An electron in a hexagonal nanocrystal with 13 facets

In nm, the crystal is cut out by x ≤ 6, z ≤ 4 and x − z ≤ 7, with their images under rotations by 60° about z. Bound the lowest eigenvalue λ of the continuum −∇² with hard walls, and the confinement energy 38.1λ/m meV for an effective mass of m = 0.04 electron masses.

Bounds are rounded outwards (lower ones down, upper ones up). Gaps, percentages and energies in meV come from the printed bounds.

facet | copies | corners | area | distance from (0, 0, −1/2) | copies×area/distance
x = 6 | 6 | (6, −2√3, −1), (6, 2√3, −1), (6, 2√3, 4), (6, −2√3, 4) | 20√3 | 6 | 20√3
z = 4 | 1 | (−6, −2√3, 4), (0, −4√3, 4), (6, −2√3, 4), (6, 2√3, 4), (0, 4√3, 4), (−6, 2√3, 4) | 72√3 | 9/2 | 16√3
x − z = 7 | 6 | (0, 0, −7), (6, 2√3, −1), (6, −2√3, −1) | 12√6 | 13√2/4 | 288√3/13

The volume is 240√3 + 108√3 + 156√3 = 504√3, and a ball of that volume has a lower level (Faber–Krahn), so λ ≥ 0.2807. A trial state that is constant on scaled copies of the surface gives λ ≤ π²Σ(area/distance)/(3×volume) ≈ π²×100.73/(3×872.95), at most 0.3797.

The section at height z has the area S = 98√3 + 28√3 z + 2√3 z² for −7 ≤ z ≤ −1 and 72√3 for −1 ≤ z ≤ 4. By Faber–Krahn in the plane it costs at least V = (2.4048255…)²π/S, so the lowest level of −f″ + Vf is a lower bound. With each slab's least V, integrate −f″ + Vf = 0.284f downwards from f(4) = 0:

down to z | largest S | V ≥ | −f′/f
3.5 | 124.7 | 0.145 | 1.98
3 | 124.7 | 0.145 | 0.953
2.5 | 124.7 | 0.145 | 0.596
2 | 124.7 | 0.145 | 0.404
1.5 | 124.7 | 0.145 | 0.277
1 | 124.7 | 0.145 | 0.181
0.5 | 124.7 | 0.145 | 0.102
0 | 124.7 | 0.145 | 0.030
−0.5 | 124.7 | 0.145 | −0.040
−1 | 124.7 | 0.145 | −0.113
−1.5 | 124.7 | 0.145 | −0.194
−2 | 104.8 | 0.173 | −0.277
−2.5 | 86.60 | 0.209 | −0.366
−3 | 70.148 | 0.259 | −0.463
−3.5 | 55.43 | 0.327 | −0.575
−4 | 42.44 | 0.428 | −0.703
−4.5 | 31.18 | 0.582 | −0.849
−5 | 21.65 | 0.839 | −0.982
−5.5 | 13.86 | 1.31 | −0.929
−6 | 7.794 | 2.33 | −0.085
−6.5 | 3.464 | 5.24 | 1.76
−7 | 0.8660 | 20.9 | 4.50

With no node, λ ≥ 0.284. Among states even under x → −x and y → −y, Liu's Crouzeix–Raviart bound (9624 faces) puts the first two levels above 0.293 and 0.612. Given the second, Lehmann–Goerisch turns each Ritz upper bound into a lower one, here with polynomials on 52 tetrahedra:

degree | functions | lower | upper | gap/upper | time
2 | 62 | 0.309 | 0.328 | 5.8% | 20 ms
3 | 217 | 0.31816 | 0.31899 | 0.26% | 30 ms
4 | 524 | 0.31853 | 0.31868 | 0.047% | 40 ms
6 | 1802 | 0.318609 | 0.318628 | 0.0060% | 0.2 s

With 0.318609 ≤ λ ≤ 0.318628, the energy is 303.475 to 303.494 meV, of which Faber–Krahn proves 88% and the slices 89%. The lowest level that is odd under x → −x lies in [0.58033, 0.58091], by the same method, so it is 249.27 to 249.85 meV higher.